A donor in a flat parabolic wire and a perpendicular magnetic field

The confinement has ω_x = 4, and B = 0.5 lies along z. In effective atomic units and without spin, H = ½(p + A)² + 8x² − 1/r, with A = (0, ½x). Enclose E, the lowest level with even parity under (x, y) → (−x, −y), in the 2D continuum.

Bounds, including intermediate ones, are rounded outwards (lower ones down, upper ones up). Gaps and percentages come from the printed numbers.

Expanded, H = H₀ − 1/r with H₀ = ½p² + 8.125x² + ½x p_y. Its normal modes have Ω⁴ − 16.25Ω² = 0, or Ω = 0 and 4.031. So its spectrum in the sector starts at E₀ ≈ 2.016.

By the diamagnetic inequality, 0.43(p + A)² − 1/r ≥ −2/0.86. The rest of H is at least 0.749, so E ≥ −1.577. Giving 0.43p² to the attraction puts its level n = 1/2 at −2/0.86. Then H₀ − 0.43p² has Ω⁴ − 2.275Ω² = 0, or Ω = 0 and 1.508, so it's at least 0.754. Together, E ≥ −1.572. From above, the trial function e^(−λr) with n, m = 1/2, 0 has ⟨H⟩ = 0.5λ² − 2λ + 6.09375/λ², and λ = 2.7 gives E ≤ −0.919.

To prove E ≥ ε, show that H − ε has no negative eigenvalue. For a share t of the kinetic energy, write H − ε = [t(p² + λ²)/2 − 1/r] + W. The bracket is diagonal in the Sturmians, which are Coulomb functions with the common exponent λ and ⟨1/r⟩ = 1. Its entries are tλn − 1, with n = radial nodes + |m| + ½, so only the first few are negative. If W ≥ 0, then W ≥ WP(PWP)⁻¹PW for any projector P (Aronszajn), and with P on a few Sturmians that leaves a finite matrix. For one function φ, with w = ⟨s, Wφ⟩ on each Sturmian s, the determinant changes sign, so that one negative eigenvalue is lifted, if ⟨φ, Wφ⟩ + Σw²/(tλn − 1) < 0. Sturmians left out of a table have w = 0.

Take t = 0.57, λ = 3 and ε = −1.244. Then H₀ − 0.285p² has Ω⁴ − 6.9875Ω² = 0, or Ω = 0 and 2.64339, so it's at least 1.3216. That is at least ε + tλ²/2 = 1.321, so W ≥ 0. For the single Sturmian φ with n, m = 1/2, 0,
  Wφ = [0.645/r − 3.256 + 8.125x² + ½x p_y]φ.
The table has each operator's element between s and φ at λ = 1. By scaling, w is their sum with the weights −3.256/3 ≈ −1.08533, 8.125/3³ ≈ 0.300926 and 0.5/3 ≈ 0.166667, plus 0.645 for s = φ.
s (n, m) | overlap | x² | x p_y | w | tλn − 1 | w²/(tλn − 1)
1/2, 0 | 1/2 | 3/8 | 0 | 0.21518 | −0.145 | −0.31933
3/2, 0 | −1/2 | −9/8 | 0 | 0.20412 | 1.565 | 0.026623
5/2, 0 | 0 | 9/8 | 0 | 0.33854 | 3.275 | 0.034995
5/2, 2 | 0 | 5√6/16 | √6/8 | 0.28138 | 3.275 | 0.024175
5/2, −2 | 0 | 5√6/16 | −√6/8 | 0.17932 | 3.275 | 0.0098185
7/2, 0 | 0 | −3/8 | 0 | −0.11285 | 4.985 | 0.0025547
7/2, 2 | 0 | −√30/16 | 0 | −0.10301 | 4.985 | 0.00213
7/2, −2 | 0 | −√30/16 | 0 | −0.10301 | 4.985 | 0.00213
The last column and ⟨φ, Wφ⟩ = 0.21518 add up to −0.0017 < 0. That lifts the bracket's only negative entry, so E ≥ −1.244.

A mixture φ = Σ c·s does better, at t = 0.72, λ = 2.5 and ε = −1.19. Then H₀ − 0.36p² has Ω⁴ − 4.55Ω² = 0, or Ω = 0 and 2.133, so it's at least 1.0665. That covers ε + tλ²/2 = 1.06. With ⟨X⟩ for ⟨s, Xφ⟩ at λ = 2.5,
  w = ⟨s, Wφ⟩ = 0.7·n·c − 1.935⟨1⟩ + 8.125⟨x²⟩ + 0.5⟨x p_y⟩.
s (n, m) | c | ⟨1⟩ | ⟨x²⟩ | ⟨x p_y⟩ | w | tλn − 1 | w²/(tλn − 1)
1/2, 0 | 10 | 1.800 | 0.1680 | 0 | 1.382 | −0.1 | −19.10
3/2, 0 | 1 | −1.400 | −0.4080 | 0 | 0.4440 | 1.7 | 0.12
5/2, 0 | 0 | −0.4000 | 0.2160 | 0 | 2.529 | 3.5 | 1.827
5/2, 2 | 0 | 0 | 0.2449 | 0.9798 | 2.480 | 3.5 | 1.757
5/2, −2 | 0 | 0 | 0.2449 | −0.9798 | 1.500 | 3.5 | 0.6429
7/2, 0 | 0 | 0 | 0.1200 | 0 | 0.9750 | 5.3 | 0.1794
7/2, 2 | 0 | 0 | 0.02191 | 0.2739 | 0.3150 | 5.3 | 0.019
7/2, −2 | 0 | 0 | 0.02191 | −0.2739 | 0.04107 | 5.3 | 3.2e-4
9/2, 0 | 0 | 0 | −0.09600 | 0 | −0.7800 | 7.1 | 0.086
9/2, 2 | 0 | 0 | −0.07589 | 0 | −0.6166 | 7.1 | 0.054
9/2, −2 | 0 | 0 | −0.07589 | 0 | −0.6166 | 7.1 | 0.054
Here Σ cw = 14.26 and the last column sums to −14.36. Their total is negative, so E ≥ −1.19.

Now P takes all Sturmians with n ≤ N. The upper bound is Rayleigh–Ritz's in the same shells, with its own λ, and both are checked in interval arithmetic.
N | functions | λ | t | lower | upper | gap/binding | seconds, given λ
1/2 | 1 | 3 | 0.57 | −1.244 | −0.91 | 0.11 | 0.01
3/2 | 2 | 4.5 | 0.287 | −1.212 | −1.03 | 0.058 | 0.02
5/2 | 5 | 3.5 | 0.436 | −1.164 | −1.130 | 0.011 | 0.03
9/2 | 13 | 4 | 0.347 | −1.1504 | −1.1468 | 0.0011 | 0.03
13/2 | 25 | 4 | 0.34 | −1.14871 | −1.14813 | 1.8e-4 | 0.01
19/2 | 50 | 4 | 0.347 | −1.148282 | −1.148246 | 1.1e-5 | 0.03
27/2 | 98 | 5 | 0.23 | −1.14825847 | −1.14825749 | 3.1e-7 | 0.03
λ and t are only roughly tuned in each row, so a row can do worse than an earlier bound. With E₀ ≈ 2.015564437, the binding energy obeys 3.16382192 ≤ E₀ − E ≤ 3.16382291, and relative gaps use its lower end. The earlier lower bounds fall short of the best upper one by 14% (diamagnetic inequality), 13% (shared kinetic energy), 3.0% (one-function projection) and 1.3% (mixture).

Perturbation theory from −2 adds 195/128 at first order, and −2.563 (|m| = 0) and −1.382 (|m| = 2) at second order. Its total, −4.42, is below the best lower bound by 103% of the binding energy.

Keeping only the lowest angular momenta, at N = 19/2 and the same λ, with t searched afresh:
max abs(m) | its weight in ψ at N = 27/2 (uncertified) | lower | upper
0 | 0.9854 | −1.179 | −1.050
2 | 0.0140 | −1.1511 | −1.1419
4 | 5.6e-4 | −1.14863 | −1.14764
6 | 3.8e-5 | −1.148325 | −1.148184

The best Ritz function's moments (uncertified), with the first trial's in brackets, are ⟨1/r⟩ ≈ 4.84 (5.40), ⟨x²⟩ ≈ 0.0787 (0.103), ⟨y²⟩ ≈ 0.138 (0.103) and ⟨L_z⟩ ≈ 0.0104 (0).

Other levels, bounded the same way:
sector | level | lower | upper | level − E ≥ | ≤
odd m | 1 | 1.5955 | 1.5969 | 2.7437 | 2.7452

The sector's lowest level of H + gx² is concave in g, and its slope is the mean ⟨x²⟩. So the chords between lower bounds at ±g and E ≤ −1.14825749 enclose that mean.
g | lower at g | lower at −g | mean ≥ | ≤
2 | −0.99692512 | −1.31283021 | 0.0756 | 0.0823
0.2 | −1.13259244 | −1.16405525 | 0.07832 | 0.07899
0.02 | −1.14668605 | −1.14983221 | 0.07857 | 0.07874